A self-gravitating Bose mixture of 4 + 5 particles with masses 1 and 3

In the 3D continuum (ħ = 1), 4 bosons A of mass 1 and 5 bosons B of mass 3 attract through −g/r, with g = 1 for AA, 9 for BB and 3 for AB. Bound the lowest energy E at zero total momentum.

Final and intermediate bounds are rounded outwards (lower ones down, upper ones up). Gaps come from the printed bounds.

1. Sharing the kinetic energy. Give like pairs k = (pᵢ − pⱼ)/2, and unlike ones, with i in A, k = xpᵢ − ypⱼ, where x + y = 1. Each k is conjugate to its pair's separation, so if the kinetic energy is Σ ak², H is a sum of hydrogen atoms, each at least −g²/(4a). Let S and S′ be each species' sum of p², and ±Q its total momentum. Then Σ k² is (4S − Q²)/4 over AA, (5S′ − Q²)/4 over BB, and 5x²S + 4y²S′ + 2xyQ² over AB. Matching the kinetic energy fixes the three a. The best x below comes from a scan.
x = 1/2: (74/243)(4S − Q²)/4 + (2/243)(5S′ − Q²)/4 + (38/243)(5S/4 + S′ + Q²/2) = S/2 + S′/6,
so E ≥ −(6·1²/(74/243) + 10·9²/(2/243) + 20·3²/(38/243))/4 ≥ −24897.
x = 3/4: (2/19)(4S − Q²)/4 + (2/19)(5S′ − Q²)/4 + (8/57)(45S/16 + S′/4 + 3Q²/8) = S/2 + S′/6,
so E ≥ −(6·1²/(2/19) + 10·9²/(2/19) + 20·3²/(8/57))/4 = −18069/8 ≥ −2259.
x = 5/6: (74/2523)(4S − Q²)/4 + (102/841)(5S′ − Q²)/4 + (114/841)(125S/36 + S′/9 + 5Q²/18) = S/2 + S′/6,
so E ≥ −(6·1²/(74/2523) + 10·9²/(102/841) + 20·3²/(114/841))/4 ≥ −2053.

2. Local energy. For ψ > 0, E is at least the least Hψ/ψ (Barta). Take a product of e^(−cr) over pairs, with c = μg and μ the reduced mass. Every 1/r cancels, each pair leaves −c²/(2μ), and each angle leaves −w cos θ, with w the product of the corner's two c over its mass. Maximize each triangle's three angles together. With unit vectors eᵢ along the opposite sides, taken round the triangle, Σ wᵢ cos θᵢ = w₁w₂w₃(Σ 1/wᵢ² − |Σ eᵢ/wᵢ|²)/2. Drop the square, unless one 1/w outweighs the other two: then the maximum is on a line, the two larger w less the smallest. Here c = 1/2 for AA, 27/2 for BB and 9/4 for AB, and the pairs leave −6·(1/4) − 10·(243/4) − 20·(27/8) = −1353/2.
Four triangles AAA: w = 1/4, 1/4, 1/4 give at most 3·(1/4)/2 = 0.375
30 triangles AAB: w = 9/8, 9/8, 27/16 give at most ((27/16)·(9/8)/(9/8) + (27/16)·(9/8)/(9/8) + (9/8)·(9/8)/(27/16))/2 ≤ 2.063
40 triangles ABB: w = 81/16, 81/8, 81/8 give at most 81/8 + 81/8 − 81/16 ≤ 15.19
Ten triangles BBB: w = 243/4, 243/4, 243/4 give at most 3·(243/4)/2 ≤ 91.13
So E ≥ −1353/2 − 4·0.375 − 30·2.063 − 40·15.19 − 10·91.13 ≥ −2259.

3. Product states. Any state bounds E from above, by −V²/(4T) after the best dilation, where V is its attraction and T its kinetic energy less the centre of mass's. N particles of mass m add N(1/m − 1/19)⟨p²⟩/2 to T. Clouds from e^(−ar) and e^(−br) have ⟨1/r₁₂⟩ = ab(a² + 3ab + b²)/(a + b)³, which is 5a/8 at a = b. For e^(−ar²/2) and e^(−br²/2) it's 2√(ab/(π(a + b))). T is 36/19 of an A's ⟨p²⟩ plus 40/57 of a B's.
With A in e^(−4r) and B in e^(−13r), T = (36/19)·16 + (40/57)·169 = 8488/57 and V = 6·5·4/8 + 90·5·13/8 + 60·4·13·(4² + 3·4·13 + 13²)/17³ ≥ 962.80. So E ≤ −962.80²/(4·(8488/57)) ≤ −1556.
With A in e^(−r²/2) and B in e^(−5r²), T = 1.5·(36/19 + (40/57)·10) = 254/19 and V = (2/√π)(6·√(1/2) + 90·√5 + 60·√(10/11)) ≥ 296.42. So E ≤ −296.42²/(4·(254/19)) ≤ −1643.

Result: −2053 ≤ E ≤ −1643. Relative to the trial state's total binding, 1643, the gaps are 1415% (shared kinetic energy at x = 1/2), 37.5% (shared kinetic energy at x = 3/4), 25.0% (shared kinetic energy at x = 5/6) and 37.5% (local energy). Alone, each species' energy is at least −N²(N − 1)mg²/16 (Hall–Post), or −3 − 6075/4 in all, so mixing gains at least 121.

Second case. 4 bosons A of mass 1 and 5 bosons B of mass 3 attract through −g/r, with g = 1 for AA, 1 for BB and 1 for AB.

1. Sharing the kinetic energy.
x = 1/2: (74/243)(4S − Q²)/4 + (2/243)(5S′ − Q²)/4 + (38/243)(5S/4 + S′ + Q²/2) = S/2 + S′/6,
so E ≥ −(6·1²/(74/243) + 10·1²/(2/243) + 20·1²/(38/243))/4 ≥ −340.65.
x = 3/4: (2/19)(4S − Q²)/4 + (2/19)(5S′ − Q²)/4 + (8/57)(45S/16 + S′/4 + 3Q²/8) = S/2 + S′/6,
so E ≥ −(6·1²/(2/19) + 10·1²/(2/19) + 20·1²/(8/57))/4 = −589/8 ≥ −73.63.
x = 0.7: (986/6627)(4S − Q²)/4 + (610/6627)(5S′ − Q²)/4 + (950/6627)(2.45S + 0.36S′ + 0.42Q²) = S/2 + S′/6,
so E ≥ −(6·1²/(986/6627) + 10·1²/(610/6627) + 20·1²/(950/6627))/4 ≥ −72.13.

2. Local energy. Here c = 1/2 for AA, 3/2 for BB and 3/4 for AB, and the pairs leave −6·(1/4) − 10·(3/4) − 20·(3/8) = −33/2.
Four triangles AAA: w = 1/4, 1/4, 1/4 give at most 3·(1/4)/2 = 0.375
30 triangles AAB: w = 3/8, 3/8, 3/16 give at most 3/8 + 3/8 − 3/16 = 0.5625
40 triangles ABB: w = 9/16, 3/8, 3/8 give at most ((9/16)·(3/8)/(3/8) + (9/16)·(3/8)/(3/8) + (3/8)·(3/8)/(9/16))/2 = 0.6875
Ten triangles BBB: w = 3/4, 3/4, 3/4 give at most 3·(3/4)/2 = 1.125
So E ≥ −33/2 − 4·0.375 − 30·0.5625 − 40·0.6875 − 10·1.125 = −589/8 ≥ −73.63.

3. Product states. T is 36/19 of an A's ⟨p²⟩ plus 40/57 of a B's.
With A in e^(−4r) and B in e^(−7r), T = (36/19)·16 + (40/57)·49 = 3688/57 and V = 6·5·4/8 + 10·5·7/8 + 20·4·7·(4² + 3·4·7 + 7²)/11³ ≥ 121.43. So E ≤ −121.43²/(4·(3688/57)) ≤ −56.97.
With A in e^(−3r²/2) and B in e^(−4r²), T = 1.5·((36/19)·3 + (40/57)·8) = 322/19 and V = (2/√π)(6·√(3/2) + 10·√4 + 20·√(24/11)) ≥ 64.193. So E ≤ −64.193²/(4·(322/19)) ≤ −60.78.

Result: −72.13 ≤ E ≤ −60.78. Relative to the trial state's total binding, 60.78, the gaps are 460% (shared kinetic energy at x = 1/2), 21.1% (shared kinetic energy at x = 3/4), 18.7% (shared kinetic energy at x = 0.7) and 21.1% (local energy). Alone, each species' energy is at least −N²(N − 1)mg²/16 (Hall–Post), or −3 − 75/4 in all, so mixing gains at least 39.03.

Third case. 4 bosons A of mass 1 and 5 bosons B of mass 3 attract through −g/r, with g = 2 for AA, 1 for BB and 1 for AB.

1. Sharing the kinetic energy.
x = 1/2: (74/243)(4S − Q²)/4 + (2/243)(5S′ − Q²)/4 + (38/243)(5S/4 + S′ + Q²/2) = S/2 + S′/6,
so E ≥ −(6·2²/(74/243) + 10·1²/(2/243) + 20·1²/(38/243))/4 ≥ −355.5.
x = 3/4: (2/19)(4S − Q²)/4 + (2/19)(5S′ − Q²)/4 + (8/57)(45S/16 + S′/4 + 3Q²/8) = S/2 + S′/6,
so E ≥ −(6·2²/(2/19) + 10·1²/(2/19) + 20·1²/(8/57))/4 = −931/8 ≥ −116.4.
x = 0.65: (4946/25947)(4S − Q²)/4 + (1970/25947)(5S′ − Q²)/4 + (3800/25947)(2.1125S + 0.49S′ + 0.455Q²) = S/2 + S′/6,
so E ≥ −(6·2²/(4946/25947) + 10·1²/(1970/25947) + 20·1²/(3800/25947))/4 ≥ −98.6.

2. Local energy. Here c = 1 for AA, 3/2 for BB and 3/4 for AB, and the pairs leave −6 − 10·(3/4) − 20·(3/8) = −21.
Four triangles AAA: w = 1, 1, 1 give at most 3·1/2 = 1.5
30 triangles AAB: w = 3/4, 3/4, 3/16 give at most 3/4 + 3/4 − 3/16 ≤ 1.313
40 triangles ABB: w = 9/16, 3/8, 3/8 give at most ((9/16)·(3/8)/(3/8) + (9/16)·(3/8)/(3/8) + (3/8)·(3/8)/(9/16))/2 = 0.6875
Ten triangles BBB: w = 3/4, 3/4, 3/4 give at most 3·(3/4)/2 = 1.125
So E ≥ −21 − 4·1.5 − 30·1.313 − 40·0.6875 − 10·1.125 ≥ −105.2.

3. Product states. T is 36/19 of an A's ⟨p²⟩ plus 40/57 of a B's.
With A in e^(−2r) and B in e^(−3r), T = (36/19)·4 + (40/57)·9 = 264/19 and V = 12·5·2/8 + 10·5·3/8 + 20·2·3·(2² + 3·2·3 + 3²)/5³ = 63.51. So E ≤ −63.51²/(4·(264/19)) ≤ −72.5.
With A in e^(−3r²) and B in e^(−13r²/2), T = 1.5·((36/19)·6 + (40/57)·13) = 584/19 and V = (2/√π)(12·√3 + 10·√(13/2) + 20·√(78/19)) ≥ 97.946. So E ≤ −97.946²/(4·(584/19)) ≤ −78.0.

Result: −98.6 ≤ E ≤ −78.0. Relative to the trial state's total binding, 78.0, the gaps are 356% (shared kinetic energy at x = 1/2), 49.2% (shared kinetic energy at x = 3/4), 26.4% (shared kinetic energy at x = 0.65) and 34.9% (local energy). Alone, each species' energy is at least −N²(N − 1)mg²/16 (Hall–Post), or −12 − 75/4 in all, so mixing gains at least 47.2.